Three lower bounds compared for a particle on the 3-sphere

(a) A particle on the unit 3-sphere has H = −∇² + V with V = −(1/4) cos²θ + (1/4) cos⁴θ (ħ²/2m = 1), where θ is the angle from a pole. E₀ is its lowest energy. Bound E₀ by a solvable potential, by a factorization and by Temple's inequality.
(b) As in (a), with V = −(1/4) cos²θ + 9 cos⁴θ.

Bounds are rounded outwards (lower ones down, upper ones up), and energy variances are rounded up. Gaps, percentages and ratios of misses come from the rounded numbers as printed.

(a) The ground state has no node, so work among functions of θ alone. Here ∇²ψ = ψ″ + 2ψ′ cot θ, with weight sin²θ. With c = cos θ ∈ [−1, 1], V = c⁴/4 − c²/4.

Without V, level n is n(n + 2). Since
  V + 1/16 = c⁴/4 − c²/4 + 1/16 = (1/4)(c² − 1/2)² ≥ 0
min–max gives E₀ ≥ −1/16.

For real W(θ), integrating ‖ψ′ + Wψ‖² by parts gives H = A†A + U, with A = d/dθ + W and U = V + div W − W², where div W = W′ + 2W cot θ. As A†A ≥ 0, E₀ ≥ inf U, and a number lies under U if the difference can be written with no negative term. With W = ac sin θ, U = (a² + 1/4)c⁴ + (−a² + 4a − 1/4)c² − a, and inf U is largest near a = 0.0310. For W = (c/30) sin θ,
  div W = 2c²/15 − 1/30 and W² = c²/900 − c⁴/900
  U = 113c⁴/450 − 53c²/450 − 1/30
  U + 19/400 = 113c⁴/450 − 53c²/450 + 17/1200 = (113/450)(c² − 53/226)² + 29/81360 ≥ 0
so E₀ ≥ −19/400 = −0.0475.

Let E₁ be the next level in this sector. Without V, level n is n(n + 2). Since
  V + 1/16 = c⁴/4 − c²/4 + 1/16 = (1/4)(c² − 1/2)² ≥ 0
min–max gives E₁ ≥ 3 − 1/16 = 47/16 > 11/4. If E₁ ≥ ρ, then (H − E₀)(H − ρ) ≥ 0, so a state of mean energy η < ρ and variance σ² gives Temple's bounds η − σ²/(ρ − η) ≤ E₀ ≤ η.

For ψ = 1, Hψ = c⁴/4 − c²/4. Averaging over the normalized measure, ⟨cⁿ⁺²⟩/⟨cⁿ⟩ = (n + 1)/(n + 4) and odd moments vanish, so ⟨c²⟩ = 1/4, ⟨c⁴⟩ = 1/8, ⟨c⁶⟩ = 5/64 and ⟨c⁸⟩ = 7/128. Then
  (ψ, Hψ) = ⟨c⁴/4 − c²/4⟩ = 1/32 − 1/16 = −1/32
  ‖Hψ‖² = ⟨c⁸/16 − c⁶/8 + c⁴/16⟩ = 7/2048 − 5/512 + 1/128 = 3/2048
so η = −1/32 and σ² = 3/2048 − (1/32)² = 1/2048. Thus E₀ ≥ −1/32 − (1/2048)/(11/4 + 1/32) = −179/5696 > −0.031426.

So −0.031426 ≤ E₀ ≤ −0.031250, a gap of 0.56% of the zero-point energy (0.0312). Numerically (uncertified) E₀ ≈ −0.0312907. On the same scale the lower bounds −0.062500, −0.047500 and −0.031426 miss it by 100%, 52% and 0.43%, and the upper by 0.13%. Here Temple's inequality comes 0.0162093/0.0001353 ≈ 120 times closer than the factorization.

(b) With c = cos θ ∈ [−1, 1], V = 9c⁴ − c²/4.

Without V, level n is n(n + 2). Since
  V + 1/576 = 9c⁴ − c²/4 + 1/576 = 9(c² − 1/72)² ≥ 0
min–max gives E₀ ≥ −1/576.

With W = (bc³ + ac) sin θ, U = b²c⁸ + (2ab − b²)c⁶ + (a² − 2ab + 6b + 9)c⁴ + (−a² + 4a − 3b − 1/4)c² − a, and inf U is largest near a = −0.779 and b = −1.42. For W = (−29c³/20 − 31c/40) sin θ,
  div W = −87c⁴/10 + 5c²/4 + 31/40 and W² = −841c⁸/400 − 29c⁶/200 + 527c⁴/320 + 961c²/1600
  U = 841c⁸/400 + 29c⁶/200 − 431c⁴/320 + 639c²/1600 + 31/40
  U − 31/40 = c²(c² − 1/2)²(841c²/400 + 673/800) + (45/32)c²(c² − 11/30)² ≥ 0
so E₀ ≥ 31/40 = 0.775.

Without V, level n is n(n + 2). Since
  V + 1/8 = 9c⁴ − c²/4 + 1/8 = 9(c² − 1/72)² + 71/576 ≥ 0
min–max gives E₁ ≥ 3 − 1/8 = 23/8.

For ψ = 1 − c²/2, (H − 1)ψ = −9c⁶/2 + 73c⁴/8 − 15c²/4. Averaging over the normalized measure, ⟨cⁿ⁺²⟩/⟨cⁿ⟩ = (n + 1)/(n + 4) and odd moments vanish, so ⟨c²⟩ = 1/4, ⟨c⁴⟩ = 1/8, ⟨c⁶⟩ = 5/64, ⟨c⁸⟩ = 7/128, ⟨c¹⁰⟩ = 21/512 and ⟨c¹²⟩ = 33/1024. Then
  ‖ψ‖² = ⟨c⁴/4 − c² + 1⟩ = 1/32 − 1/4 + 1 = 25/32
  (ψ, (H − 1)ψ) = ⟨9c⁸/4 − 145c⁶/16 + 11c⁴ − 15c²/4⟩ = 63/512 − 725/1024 + 11/8 − 15/16 = −151/1024
  ‖(H − 1)ψ‖² = ⟨81c¹²/4 − 657c¹⁰/8 + 7489c⁸/64 − 1095c⁶/16 + 225c⁴/16⟩ = 2673/4096 − 13797/4096 + 52423/8192 − 5475/1024 + 225/128 = 775/8192
so η = 1 + (−151/1024)/(25/32) = 649/800 and σ² = (775/8192)/(25/32) − (151/800)² < 0.0855. Thus E₀ ≥ 649/800 − 0.0855/(23/8 − 649/800) > 0.7698.

So 0.7750 ≤ E₀ ≤ 0.8113, a gap of 4.5% of the zero-point energy (0.809). Numerically (uncertified) E₀ ≈ 0.80751. On the same scale the lower bounds −0.0018, 0.7750 and 0.7698 miss it by 100%, 4.0% and 4.7%, and the upper by 0.47%. Here the factorization comes 0.03771/0.03251 ≈ 1.2 times closer than Temple's inequality.